Error bounds on the dipole moment μ_z of IF

IF has a bond of 1.92 Å, with z pointing from I to F. Ĥ is the Coulomb Hamiltonian of 10 electrons (24 more are frozen) in 8 orbitals: 3π⁴ 7σ² 4π⁴ of Hartree–Fock (RHF) in def2-TZVP (whose core potential replaces a further 28 electrons, not counted in the labels), and the span of their 3 most occupied MP2 natural virtuals. Its rounded integrals define a finite-basis problem, not the continuum one. Energies are in mEh, with totals counted from E(RHF) = −396.098 Eh. The Fock levels are 3π −662, 7σ −629, 4π −404, 8σ 262 and 5π 1027. Percentages are uncertified weights of vectors in excitations i → a of the RHF determinant (only the largest are listed).

ψ is the lowest of 326 ¹A₁ states (in C₂v), and A is the dipole moment μ_z, Σqz over all charges q, about the centre of nuclear charge (in D). Operators are projected on these states. Enclose ⟨A⟩ in ψ from the means E, a and standard deviations σ, Δ of Ĥ, A in trial states φ: configuration interaction truncated by excitation rank. A sharp floor under the second level may be used. Bounds are rounded outwards. Widths are taken from the printed bounds; other table entries, intermediate steps and diagnostics use unrounded values.

As an exception, ratios quoted in the text come from the printed numbers. Bounds on sin θ and the margin after ± are rounded up, and the worst-case cos θ down.

The one-electron matrix of A has the rounded eigenvalues −7.9 (×2), −6.75, −5.75 (×2), 0.7, 2.06 (×2), and the frozen electrons add 30.71. Filling the unrounded ones from either end with 5 pairs gives A₋ = −37.4 ≤ A ≤ A₊ = 17.4. Shell by shell, RHF gives 30.707 (frozen electrons) − 4×7.409 (3π) − 2×4.289 (7σ) + 4×1.270 (4π) ≈ −2.43. The determinant's Δ² = 2×3.50² (7σ → 8σ) + 4×1.88² (4π → 5π) + … ≈ 6.23², and its σ² = 487² is 40% 3π² → 5π², 34% 3π 7σ → 8σ 5π and 11% 7σ² → 8σ². The second ¹A₁ level (88% 7σ → 8σ), rounded down, is β = 556. A verified Cholesky factorization of Ĥ − β plus a rank-one term proves that only ψ lies below it (this step needs the whole matrix, and is not timed below).

Write ψ = φ cos θ + χ sin θ, with χ ⊥ φ. Any admixture of levels above β adds to the spread of φ's energy, so (Temple, Eckart) tan θ ≤ σ/(β − E), which for CISD is 134.4/(556 + 83.6): at worst, sin θ = 0.2057 and cos θ = 0.9786. If B ⪰ 0 has mean b in φ, Cauchy–Schwarz gives ⟨B⟩ ≥ ⟨ψ|B|φ⟩²/b ≥ (b cos θ − Δ sin θ)²/b for a positive bracket (Weinhold). Here a = −2.22 and Δ = 5.565. For B = A + 37.4 the bracket is 35.18×0.9786 − 5.565×0.2057 = 33.28, so ⟨A⟩ ≥ −37.4 + 33.28²/35.18 ≈ −6.0. For B = 17.4 − A the bracket is 19.62×0.9786 − 5.565×0.2057 = 18.06, so ⟨A⟩ ≤ 17.4 − 18.06²/19.62 ≈ 0.8. Without Δ, the bound a ± (A₊ − A₋) sin θ = −2.22 ± 11.3 is 3.3 times as wide.

The same steps for each trial state, with the milliseconds taken to find it, give:
φ | dimension | ms | E | σ | a | Δ | sin θ ≤ | lower | upper
RHF | 1 | <0.1 | 0.0 | 487 | −2.43 | 6.23 | 0.659 | −23.3 | 11.6
CISD | 43 | 0.5 | −83.6 | 134 | −2.22 | 5.56 | 0.206 | −6.0 | 0.8
CISDT | 127 | 1 | −84.5 | 113 | −2.29 | 5.53 | 0.175 | −5.3 | 0.2
CISDTQ | 249 | 5 | −87.2 | 27.3 | −2.26 | 5.50 | 0.0425 | −2.8 | −1.7
CISDTQ5 | 308 | 7 | −87.3 | 8.18 | −2.26 | 5.50 | 0.0128 | −2.41 | −2.11

The RHF value, −2.426, is first excluded by CISDTQ5, and that proves that correlation in this space raises ⟨A⟩ by 0.01 to 0.32 D. ⟨A⟩ is negative, as CISDTQ is the first to prove, so that the F end is the negative one. The width at CISDTQ5 is 182% of 0.165, the distance from RHF's −2.426 to the uncertified true −2.261.

Diagonalization (uncertified) gives E₀ = −87.30 and ⟨A⟩ = −2.261, and locates the slack. For some of the trial states, the table compares the bound on sin θ that an exact E₀ would allow with the true value, and then shows what the error χ is made of and how much it changes ⟨A⟩:
φ | E − E₀ | Eckart's √((E − E₀)/(β − E₀)) | true sin θ | χ | unsigned cosine of χ and (A − a)φ | linear term, sin 2θ ⟨χ, Aφ⟩ | ⟨A⟩ − a
CISD | 3.7 | 0.076 | 0.030 | 67% quadruples | 0.15 | −0.050 | −0.042
CISDT | 2.8 | 0.066 | 0.026 | 90% quadruples | 0.093 | 0.026 | 0.030
CISDTQ | 0.12 | 0.014 | 0.0044 | 87% 5-fold excitations | 0.076 | −0.0037 | −0.0034
CISDTQ5 | 0.010 | 0.0040 | 0.0012 | 98% 6-fold excitations | 0.024 | 0.00032 | 0.00034

At CISDT, the bound on sin θ is 6.7 times the truth: it allows for an error only 643 above E₀, while the root-mean-square excitation is 4440. For CISDT, (A − a)φ is 94% singles and χ mainly quadruples, and taking the two as parallel overstates the linear term 11-fold.

With CISDTQ5's sin θ ≤ 0.0128, other observables are bounded too:
observable | range | RHF | a | Δ | lower | upper
quadrupole moment Θ_zz, ½Σq(3z² − r²) over all charges q, about the centre of nuclear charge (in ea₀²) | [−30.5, 21.7] | −0.01 | 0.27 | 3.12 | 0.18 | 0.36
spatial extent, Σr² over the 10 active electrons, about the centre of nuclear charge (in a₀²) | [83.4, 109.6] | 93.03 | 92.94 | 2.33 | 92.87 | 93.00

Varying I–F, with new orbitals, CISDTQ5 gives:
I–F | β − E | σ | sin θ ≤ | range | a | Δ | lower | upper
1.70 Å | 712 | 5.92 | 0.00832 | [−31.4, 18.5] | −1.11 | 5.47 | −1.21 | −1.02
1.92 Å | 643 | 8.18 | 0.0128 | [−37.4, 17.4] | −2.26 | 5.50 | −2.41 | −2.11
2.20 Å | 493 | 10.1 | 0.0206 | [−45.4, 16.4] | −3.31 | 5.59 | −3.57 | −3.07
2.60 Å | 267 | 12.6 | 0.0473 | [−57.1, 15.4] | −3.9 | 5.77 | −4.7 | −3.3
3.10 Å | 112 | 16.3 | 0.144 | [−71.5, 15.5] | −2.9 | 5.56 | −5.9 | −0.9

So ⟨A⟩ falls at each step up to 2.20 Å.